# A lower bound for every wave function made of electron pairs in fixed orbitals: 6 electrons in 5 orbitals of TiCl₄

TiCl₄, tetrahedral at the metal. Bond lengths in Å: Ti–Cl2 2.25. We keep 6 electrons in 5 localized RHF/def2-SVP orbitals, and freeze the other 84. Filled in the mean field: 1 = σ(Ti–Cl2), 2 = p(Cl2), 3 = p′(Cl2). Empty: 4 = dz²(Ti), 5 = σ*(Ti–Cl2). Only h_pp and the Coulomb and exchange integrals are kept, as no others matter below.

H = Σ h_pq E_pq + ½ Σ (pq|rs) (E_pq E_rs − δ_qr E_ps), where E_pq = a†_p↑ a_q↑ + a†_p↓ a_q↓. It is defined by these rounded integrals, in millihartree, with h_pq = h_qp and (pq|rs) = (qp|rs) = (rs|pq). Any others are zero.
h11 = −3010, h22 = −2722, h33 = −2722, h44 = −1608, h55 = −1663
(11|11) = 573, (11|22) = 452, (11|33) = 452, (11|44) = 320, (11|55) = 347, (22|22) = 498, (22|33) = 445, (22|44) = 240, (22|55) = 272, (33|33) = 498, (33|44) = 243, (33|55) = 272, (44|44) = 583, (44|55) = 460, (55|55) = 430
(12|12) = 45, (13|13) = 45, (14|14) = 4, (15|15) = 67, (23|23) = 26, (24|24) = 4, (25|25) = 7, (34|34) = 15, (35|35) = 7, (45|45) = 14

Proved bounds are rounded outwards, the gaps between them come from the printed numbers, and a number after “at most” is rounded up. Means, estimates and other approximate numbers below are rounded one at a time, so a list of them can miss its exact total in the last digit, and one that shows as zero may just be small.

Let E be the lowest energy of 6 electrons among states in which each of these orbitals is either empty or doubly occupied (seniority zero). They include perfect pairing, the antisymmetrized geminal power and pair coupled cluster in these orbitals, so a lower bound on E limits the expectation value of H in any of those wave functions.

## Pairs as hard-core bosons

Let b_p = a_p↓ a_p↑ and N_p = b_p†b_p, which is 0 or 1. The b of different orbitals commute, and b_p b_p† = 1 − N_p. On these states
H = Σ_p (2 h_pp + (pp|pp)) N_p + Σ_{p<q} (4 (pp|qq) − 2 K_pq) N_p N_q + Σ_{p<q} K_pq (b_p†b_q + b_q†b_p),
with K_pq = (pq|pq). Count departures from the mean-field state Φ by x_i = 1 − N_i for its filled orbitals and x_a = N_a for its empty ones. Then the first two sums are
D = −10175 + 2011 x1 + 1500 x2 + 1500 x3 + 533 x4 + 506 x5 + 1718 x1x2 + 1718 x1x3 − 1272 x1x4 − 1254 x1x5 + 1728 x2x3 − 952 x2x4 − 1074 x2x5 − 942 x3x4 − 1074 x3x5 + 1812 x4x5

## A trial state

Moving a pair from i to a raises D by some Δ. If that were the only excitation, it would have the amplitude −t, with t = K/(Δ/2 + √(Δ²/4 + K²)), and would lower the energy by K t. These are the main ones.

| i → a | K | Δ | t | K t |
| --- | --- | --- | --- | --- |
| 1 → 4 | 4 | 1272 | 0.003 | 0.0 |
| 1 → 5 | 67 | 1263 | 0.0529 | 3.5 |
| 2 → 4 | 4 | 1081 | 0.004 | 0.0 |
| 2 → 5 | 7 | 932 | 0.008 | 0.1 |
| 3 → 4 | 15 | 1091 | 0.014 | 0.2 |
| 3 → 5 | 7 | 932 | 0.008 | 0.1 |

Tuning the amplitudes numerically for the lowest energy gives
ψ = exp(−0.05 b5†b1 − 0.01 b4†b3) Φ.
Summing exactly over its 4 configurations gives ⟨x⟩ ≈ (0.002, 0.000, 0.000, 0.000, 0.002). D has the mean −10171.74 and the hops −6.98, both rounded up, so E ≤ −10178.7.

## A nearly linear bound on D

The squares will need a positive multiple of each x, so first get rid of most of D's products. They are large, but they are nearly those of the square of the total charge. With y_i = −x_i and y_a = x_a, the sum Σ y is zero, so we may subtract (Σ λ_p y_p)(Σ y). That takes λ_p + λ_q from the coefficient of each y_p y_q, and λ_p from that of x_p, as x² = x. If every y_p y_q had the same coefficient, taking each λ to be half of it would remove them all. In general we tune the λ numerically for the best final bound, together with the bounds on the products that remain. That tuning allows the square of any combination of the b, or of the b†, and not only the simpler squares in the next section. Tuning the λ, with general squares and nothing rounded, reaches a lower bound of about −10178.8 (computed, not proved). With
λ = (949, 769, 769, 323, 305),
D = −10175 + 1062 x1 + 731 x2 + 731 x3 + 210 x4 + 201 x5 + 190 x2x3 + 140 x2x4 + 150 x3x4 + 1184 x4x5
Keep each positive product k_ia x_i x_a whose filled and empty orbitals are joined by a hop, and drop the other positive products.
That leaves
D ≥ −10175 + 1062 x1 + 731 x2 + 731 x3 + 210 x4 + 201 x5 + 140 x2x4 + 150 x3x4

## Squares that vanish to first order

To first order in its amplitudes, a state like ψ is annihilated by B_i = b_i† + Σ_a t_ia b_a† and by B_a = b_a + Σ_i t_ia b_i. Subtract Σ z_p B_p†B_p from H. Subtract the square of b_i†b_a + t_ia too, with the weight k_ia, which uses up a kept product and costs k_ia t_ia². That removes the hop between i and a exactly if t_ia = K_ia/(z_i + z_a + k_ia). The squares of the B also contain z_p x_p + r_p (1 − x_p), where r_p = Σ_q z_q t_pq², which we round up, and the r are what lowers the bound. A hop c between two filled or two empty orbitals becomes a square when |c| (x_p + x_q) is added, so that is taken from the x too. The z should be as large as all this allows. Subtracting μ Σ y trades the filled orbitals' coefficients against the empty ones'. The numerically tuned value μ = −235 leaves room for
z = (738, 425, 425, 431, 424)
B1 = b1† + (4/1169) b4† + (67/1162) b5†
B2 = b2† + (4/996) b4† + (7/849) b5†
B3 = b3† + (15/1006) b4† + (7/849) b5†
B4 = b4 + (4/1169) b1 + (4/996) b2 + (15/1006) b3
B5 = b5 + (67/1162) b1 + (7/849) b2 + (7/849) b3

The squares' cross terms also change the hops between two filled or two empty orbitals, to c = K_pq − Σ_s z_s t_ps t_qs. The table below adds up their unrounded sizes for each orbital, and rounds up. The c are about
44.8 for 1–2, 44.8 for 1–3, 25.9 for 2–3, 13.8 for 4–5

| orbital | coefficient of x, with μ | z | r | sizes of its leftover hops | what is left |
| --- | --- | --- | --- | --- | --- |
| 1 | 827 | 738 | 1.42 | 89.6 | 0.82 |
| 2 | 496 | 425 | 0.04 | 70.8 | 0.24 |
| 3 | 496 | 425 | 0.13 | 70.8 | 0.33 |
| 4 | 445 | 431 | 0.11 | 13.8 | 0.31 |
| 5 | 436 | 424 | 2.52 | 13.8 | 0.72 |

No leftover is negative. The terms k t² add up to at most 0.04. Hence E ≥ −10175 − 1.42 − 0.04 − 0.13 − 0.11 − 2.52 − 0.04 = −10179.26.

The lower bound is at most 0.6 below the upper bound. Evaluating each nonnegative part in ψ shows where that slack lies.

| part | slack |
| --- | --- |
| the squares for the filled orbitals | 0.1 |
| the squares for the empty orbitals | 0.1 |
| the squares for the leftover hops | 0.3 |
| the squares of the b_i†b_a + t | 0.0 |
| the products that were dropped or bounded | 0.0 |
| the leftover terms in x, and rounding | 0.0 |
| rounding of the total and of the rows above | 0.1 |

We also tried paying for the hops 1–2, 1–3, 2–3 and 4–5 with squares of B_p + B_q, for an estimated gain of up to 0.49. But rounding the new amplitudes left small hops that cost about 0.22, and in all the bound rose by only about 0.21, so we stay with the simpler proof.

## Result

So, rounding outwards, −10179.3 ≤ E ≤ −10178.7 is proved for this Hamiltonian. The window is 0.6 millihartree wide, against the 3.7 by which the upper bound lies below the mean-field determinant. Diagonalizing in floating point gives E ≈ −10178.8, which isn't part of the proof.

# The same method for 6 electrons in 5 orbitals of TiCl₄ with its Ti–Cl2, Ti–Cl3, Ti–Cl4 and Ti–Cl5 bonds stretched to 3.10 Å

TiCl₄, tetrahedral at the metal, with its Ti–Cl2, Ti–Cl3, Ti–Cl4 and Ti–Cl5 bonds stretched from 2.25 to 3.10 Å. We keep 6 electrons in 5 localized RHF/def2-SVP orbitals, and freeze the other 84. Filled in the mean field: 1 = σ(Ti–Cl2), 2 = p(Cl2), 3 = p′(Cl2). Empty: 4 = dz²(Ti), 5 = σ*(Ti–Cl2). Only h_pp and the Coulomb and exchange integrals are kept, as no others matter below.

H = Σ h_pq E_pq + ½ Σ (pq|rs) (E_pq E_rs − δ_qr E_ps), where E_pq = a†_p↑ a_q↑ + a†_p↓ a_q↓. It is defined by these rounded integrals, in millihartree, with h_pq = h_qp and (pq|rs) = (qp|rs) = (rs|pq). Any others are zero.
h11 = −2402, h22 = −2642, h33 = −2642, h44 = −1348, h55 = −1673
(11|11) = 415, (11|22) = 385, (11|33) = 385, (11|44) = 278, (11|55) = 321, (22|22) = 523, (22|33) = 465, (22|44) = 170, (22|55) = 255, (33|33) = 523, (33|44) = 170, (33|55) = 255, (44|44) = 629, (44|55) = 437, (55|55) = 391
(12|12) = 22, (13|13) = 22, (14|14) = 5, (15|15) = 113, (23|23) = 29, (25|25) = 9, (34|34) = 2, (35|35) = 9, (45|45) = 14

Let E be the lowest energy of 6 electrons among states in which each of these orbitals is either empty or doubly occupied (seniority zero).

## Pairs as hard-core bosons

On these states
H = Σ_p (2 h_pp + (pp|pp)) N_p + Σ_{p<q} (4 (pp|qq) − 2 K_pq) N_p N_q + Σ_{p<q} K_pq (b_p†b_q + b_q†b_p),
with K_pq = (pq|pq). Count departures from the mean-field state Φ by x_i = 1 − N_i for its filled orbitals and x_a = N_a for its empty ones. Then the first two sums are
D = −9117 + 1397 x1 + 1463 x2 + 1463 x3 + 391 x4 + 107 x5 + 1496 x1x2 + 1496 x1x3 − 1102 x1x4 − 1058 x1x5 + 1802 x2x3 − 680 x2x4 − 1002 x2x5 − 676 x3x4 − 1002 x3x5 + 1720 x4x5

## A trial state

| i → a | K | Δ | t | K t |
| --- | --- | --- | --- | --- |
| 1 → 4 | 5 | 686 | 0.007 | 0.0 |
| 1 → 5 | 113 | 446 | 0.239 | 27.0 |
| 2 → 5 | 9 | 568 | 0.016 | 0.1 |
| 3 → 4 | 2 | 1178 | 0.002 | 0.0 |
| 3 → 5 | 9 | 568 | 0.016 | 0.1 |

Tuning the amplitudes numerically for the lowest energy gives
ψ = exp(−0.24 b5†b1 − 0.01 b5†b2 − 0.01 b5†b3) Φ.
Summing exactly over its 4 configurations gives ⟨x⟩ ≈ (0.054, 0.000, 0.000, 0.000, 0.055). D has the mean −9092.6 and the hops −51.4, both rounded up, so E ≤ −9144.0.

## A nearly linear bound on D

With y_i = −x_i and y_a = x_a, the sum Σ y is zero, so we may subtract (Σ λ_p y_p)(Σ y). Tuning the λ, with general squares and nothing rounded, reaches a lower bound of about −9144.0 (computed, not proved). With
λ = (776, 720, 720, 326, 282),
D = −9117 + 621 x1 + 743 x2 + 743 x3 + 65 x4 − 175 x5 + 362 x2x3 + 366 x2x4 + 370 x3x4 + 1112 x4x5
Keep each positive product k_ia x_i x_a whose filled and empty orbitals are joined by a hop, and drop the other positive products.
That leaves
D ≥ −9117 + 621 x1 + 743 x2 + 743 x3 + 65 x4 − 175 x5 + 370 x3x4

## Squares that vanish to first order

Subtract Σ z_p B_p†B_p from H. Subtract the square of b_i†b_a + t_ia too, with the weight k_ia, which uses up a kept product and costs k_ia t_ia². That removes the hop between i and a exactly if t_ia = K_ia/(z_i + z_a + k_ia). The numerically tuned value μ = −384 leaves room for
z = (209, 308, 308, 435, 210)
B1 = b1† + (5/644) b4† + (113/419) b5†
B2 = b2† + (9/518) b5†
B3 = b3† + (2/1113) b4† + (9/518) b5†
B4 = b4 + (5/644) b1 + (2/1113) b3
B5 = b5 + (113/419) b1 + (9/518) b2 + (9/518) b3

The squares' cross terms also change the hops between two filled or two empty orbitals, to c = K_pq − Σ_s z_s t_ps t_qs. The table below adds up their unrounded sizes for each orbital, and rounds up. The c are about
21.0 for 1–2, 21.0 for 1–3, 28.9 for 2–3, 13.6 for 4–5

| orbital | coefficient of x, with μ | z | r | sizes of its leftover hops | what is left |
| --- | --- | --- | --- | --- | --- |
| 1 | 237 | 209 | 15.31 | 42.1 | 1.21 |
| 2 | 359 | 308 | 0.07 | 50 | 1.07 |
| 3 | 359 | 308 | 0.07 | 50 | 1.07 |
| 4 | 449 | 435 | 0.02 | 13.6 | 0.42 |
| 5 | 209 | 210 | 15.39 | 13.6 | 0.79 |

No leftover is negative. The terms k t² add up to at most 0.01. Hence E ≥ −9117 − 15.31 − 0.07 − 0.07 − 0.02 − 15.39 − 0.01 = −9147.87.

The lower bound is at most 3.9 below the upper bound.

| part | slack |
| --- | --- |
| the squares for the filled orbitals | 0.2 |
| the squares for the empty orbitals | 0.2 |
| the squares for the leftover hops | 3.2 |
| the squares of the b_i†b_a + t | 0.0 |
| the products that were dropped or bounded | 0.0 |
| the leftover terms in x, and rounding | 0.2 |
| rounding of the total and of the rows above | 0.1 |

## Putting the other hops to work

A hop K between two filled or two empty orbitals was paid for by the plain square of b_p + b_q or its adjoint, which doesn't vanish on ψ. Use the square of B_p + B_q instead. It pays for part of the main hops as well, and should win back up to about K Σ_s (t_ps + t_qs)².

| hop | K | estimated gain |
| --- | --- | --- |
| 1–2 | 22 | 1.8 |
| 1–3 | 22 | 1.8 |
| 2–3 | 29 | 0.0 |
| 4–5 | 14 | 1.1 |

Do this for 1–2, 1–3 and 4–5, and skip any hop whose estimate is under 5% of the largest. So subtract Σ Z_pq B_p†B_q, where the matrix Z has z on its diagonal and these K off it, and is positive definite. The amplitudes must now solve Σ_j Z_ij t_ja + Σ_b t_ib Z_ba + k_ia t_ia = K_ia, and r_p = Σ t_pq Z_qs t_sp. With μ = −398, take
z = (235, 315, 315, 462, 236)
B1 = b1† + 0.0023 b4† + 0.2392 b5†
B2 = b2† − 0.0002 b4† + 0.0068 b5†
B3 = b3† + 0.0016 b4† + 0.0067 b5†
B4 = b4 + 0.0023 b1 − 0.0002 b2 + 0.0016 b3
B5 = b5 + 0.2392 b1 + 0.0068 b2 + 0.0067 b3

The squares' cross terms also change the hops between two filled or two empty orbitals, to c = K_pq − Z_pq − Σ t_ps Z_su t_uq. The table below adds up their unrounded sizes for each orbital, and rounds up. The c are about
−0.4 for 1–2, −0.4 for 1–3, 29.0 for 2–3, −0.1 for 4–5

| orbital | coefficient of x, with μ | z | r | sizes of its leftover hops | what is left |
| --- | --- | --- | --- | --- | --- |
| 1 | 223 | 235 | 13.53 | 0.8 | 0.73 |
| 2 | 345 | 315 | 0.02 | 29.4 | 0.62 |
| 3 | 345 | 315 | 0.02 | 29.4 | 0.62 |
| 4 | 463 | 462 | 0.01 | 0.2 | 0.81 |
| 5 | 223 | 236 | 13.62 | 0.2 | 0.42 |

No leftover is negative. Rounding the amplitudes leaves hops between filled and empty orbitals whose sizes add up to at most 0.09. The terms k t² add up to at most 0.01. Hence E ≥ −9117 − 13.53 − 0.02 − 0.02 − 0.01 − 13.62 − 0.09 − 0.01 = −9144.3.

The lower bound is at most 0.3 below the upper bound.

| part | slack |
| --- | --- |
| the squares for the filled orbitals | 0.0 |
| the squares for the empty orbitals | 0.0 |
| the squares for the leftover hops | 0.1 |
| the squares of the b_i†b_a + t | 0.0 |
| the products that were dropped or bounded | 0.0 |
| the leftover terms in x, and rounding | 0.2 |

## Result

So −9144.3 ≤ E ≤ −9144.0 is proved for this Hamiltonian. The window is 0.3 millihartree wide, against the 27 by which the upper bound lies below the mean-field determinant. Diagonalizing in floating point gives E ≈ −9144.0, which isn't part of the proof.

# The same method for 6 electrons in 5 orbitals of TiCl₄ with its Ti–Cl2, Ti–Cl3, Ti–Cl4 and Ti–Cl5 bonds stretched to 4.45 Å

TiCl₄, tetrahedral at the metal, with its Ti–Cl2, Ti–Cl3, Ti–Cl4 and Ti–Cl5 bonds stretched from 2.25 to 4.45 Å. We keep 6 electrons in 5 localized RHF/def2-SVP orbitals, and freeze the other 84. Filled in the mean field: 1 = σ(Ti–Cl2), 2 = p(Cl2), 3 = p′(Cl2). Empty: 4 = dz²(Ti), 5 = σ*(Ti–Cl2). Only h_pp and the Coulomb and exchange integrals are kept, as no others matter below.

H = Σ h_pq E_pq + ½ Σ (pq|rs) (E_pq E_rs − δ_qr E_ps), where E_pq = a†_p↑ a_q↑ + a†_p↓ a_q↓. It is defined by these rounded integrals, in millihartree, with h_pq = h_qp and (pq|rs) = (qp|rs) = (rs|pq). Any others are zero.
h11 = −2081, h22 = −2567, h33 = −2567, h44 = −1052, h55 = −1547
(11|11) = 346, (11|22) = 352, (11|33) = 352, (11|44) = 254, (11|55) = 294, (22|22) = 531, (22|33) = 472, (22|44) = 118, (22|55) = 233, (33|33) = 531, (33|44) = 118, (33|55) = 233, (44|44) = 635, (44|55) = 390, (55|55) = 336
(12|12) = 19, (13|13) = 19, (14|14) = 6, (15|15) = 160, (23|23) = 30, (25|25) = 10, (35|35) = 10, (45|45) = 12

Let E be the lowest energy of 6 electrons among states in which each of these orbitals is either empty or doubly occupied (seniority zero).

## Pairs as hard-core bosons

On these states
H = Σ_p (2 h_pp + (pp|pp)) N_p + Σ_{p<q} (4 (pp|qq) − 2 K_pq) N_p N_q + Σ_{p<q} K_pq (b_p†b_q + b_q†b_p),
with K_pq = (pq|pq). Count departures from the mean-field state Φ by x_i = 1 − N_i for its filled orbitals and x_a = N_a for its empty ones. Then the first two sums are
D = −8454 + 1076 x1 + 1405 x2 + 1405 x3 + 479 x4 − 78 x5 + 1370 x1x2 + 1370 x1x3 − 1004 x1x4 − 856 x1x5 + 1828 x2x3 − 472 x2x4 − 912 x2x5 − 472 x3x4 − 912 x3x5 + 1536 x4x5

## A trial state

| i → a | K | Δ | t | K t |
| --- | --- | --- | --- | --- |
| 1 → 4 | 6 | 551 | 0.011 | 0.1 |
| 1 → 5 | 160 | 142 | 0.650 | 104.0 |
| 2 → 5 | 10 | 415 | 0.024 | 0.2 |
| 3 → 5 | 10 | 415 | 0.024 | 0.2 |

Tuning the amplitudes numerically for the lowest energy gives
ψ = exp(−0.65 b5†b1) Φ.
Summing exactly over its 2 configurations gives ⟨x⟩ ≈ (0.297, 0.000, 0.000, 0.000, 0.297). D has the mean −8411.8 and the hops −146.2, both rounded up, so E ≤ −8558.0.

## A nearly linear bound on D

With y_i = −x_i and y_a = x_a, the sum Σ y is zero, so we may subtract (Σ λ_p y_p)(Σ y). Tuning the λ, with general squares and nothing rounded, reaches a lower bound of about −8558.1 (computed, not proved). With
λ = (657, 713, 713, 347, 199),
D = −8454 + 419 x1 + 692 x2 + 692 x3 + 132 x4 − 277 x5 + 402 x2x3 + 588 x2x4 + 588 x3x4 + 990 x4x5
Drop the positive products.
That leaves
D ≥ −8454 + 419 x1 + 692 x2 + 692 x3 + 132 x4 − 277 x5

## Squares that vanish to first order

Subtract Σ z_p B_p†B_p from H. That removes the hop between i and a exactly if t_ia = K_ia/(z_i + z_a). The numerically tuned value μ = −454 leaves room for
z = (33, 192, 192, 573, 183)
B1 = b1† + (6/606) b4† + (160/216) b5†
B2 = b2† + (10/375) b5†
B3 = b3† + (10/375) b5†
B4 = b4 + (6/606) b1
B5 = b5 + (160/216) b1 + (10/375) b2 + (10/375) b3

The squares' cross terms also change the hops between two filled or two empty orbitals, to c = K_pq − Σ_s z_s t_ps t_qs. The table below adds up their unrounded sizes for each orbital, and rounds up. The c are about
15.4 for 1–2, 15.4 for 1–3, 29.9 for 2–3, 11.8 for 4–5

| orbital | coefficient of x, with μ | z | r | sizes of its leftover hops | what is left |
| --- | --- | --- | --- | --- | --- |
| 1 | −35 | 33 | 100.47 | 30.8 | 1.67 |
| 2 | 238 | 192 | 0.14 | 45.3 | 0.84 |
| 3 | 238 | 192 | 0.14 | 45.3 | 0.84 |
| 4 | 586 | 573 | 0.01 | 11.8 | 1.21 |
| 5 | 177 | 183 | 18.39 | 11.8 | 0.59 |

No leftover is negative. Hence E ≥ −8454 − 100.47 − 0.14 − 0.14 − 0.01 − 18.39 = −8573.15.

The lower bound is at most 15.2 below the upper bound.

| part | slack |
| --- | --- |
| the squares for the filled orbitals | 0.4 |
| the squares for the empty orbitals | 1.4 |
| the squares for the leftover hops | 12.6 |
| the products that were dropped or bounded | 0.0 |
| the leftover terms in x, and rounding | 0.7 |
| rounding of the total and of the rows above | 0.1 |

## Putting the other hops to work

A hop K between two filled or two empty orbitals was paid for by the plain square of b_p + b_q or its adjoint, which doesn't vanish on ψ. Use the square of B_p + B_q instead.

| hop | K | estimated gain |
| --- | --- | --- |
| 1–2 | 19 | 11.2 |
| 1–3 | 19 | 11.2 |
| 2–3 | 30 | 0.1 |
| 4–5 | 12 | 6.8 |

Do this for 1–2, 1–3 and 4–5, and skip any hop whose estimate is under 5% of the largest. So subtract Σ Z_pq B_p†B_q, where the matrix Z has z on its diagonal and these K off it, and is positive definite. The amplitudes must now solve Σ_j Z_ij t_ja + Σ_b t_ib Z_ba = K_ia, and r_p = Σ t_pq Z_qs t_sp. With μ = −348, take
z = (122, 313, 313, 479, 122)
B1 = b1† − 0.0031 b4† + 0.6568 b5†
B2 = b2† + 0.0002 b4† − 0.0057 b5†
B3 = b3† + 0.0002 b4† − 0.0057 b5†
B4 = b4 − 0.0031 b1 + 0.0002 b2 + 0.0002 b3
B5 = b5 + 0.6568 b1 − 0.0057 b2 − 0.0057 b3

The squares' cross terms also change the hops between two filled or two empty orbitals, to c = K_pq − Z_pq − Σ t_ps Z_su t_uq. The table below adds up their unrounded sizes for each orbital, and rounds up. The c are about
0.5 for 1–2, 0.5 for 1–3, 30.0 for 2–3, 0.2 for 4–5

| orbital | coefficient of x, with μ | z | r | sizes of its leftover hops | what is left |
| --- | --- | --- | --- | --- | --- |
| 1 | 71 | 122 | 52.59 | 1 | 0.59 |
| 2 | 344 | 313 | 0.01 | 30.5 | 0.51 |
| 3 | 344 | 313 | 0.01 | 30.5 | 0.51 |
| 4 | 480 | 479 | 0.01 | 0.3 | 0.71 |
| 5 | 71 | 122 | 52.37 | 0.3 | 1.07 |

No leftover is negative. Rounding the amplitudes leaves hops between filled and empty orbitals whose sizes add up to at most 0.1. Hence E ≥ −8454 − 52.59 − 0.01 − 0.01 − 0.01 − 52.37 − 0.1 = −8559.09.

The lower bound is at most 1.1 below the upper bound.

| part | slack |
| --- | --- |
| the squares for the filled orbitals | 0.0 |
| the squares for the empty orbitals | 0.0 |
| the squares for the leftover hops | 0.3 |
| the products that were dropped or bounded | 0.0 |
| the leftover terms in x, and rounding | 0.7 |
| rounding of the total and of the rows above | 0.1 |

## Result

So, rounding outwards, −8559.1 ≤ E ≤ −8558.0 is proved for this Hamiltonian. The window is 1.1 millihartree wide, against the 104 by which the upper bound lies below the mean-field determinant. Diagonalizing in floating point gives E ≈ −8558.1, which isn't part of the proof.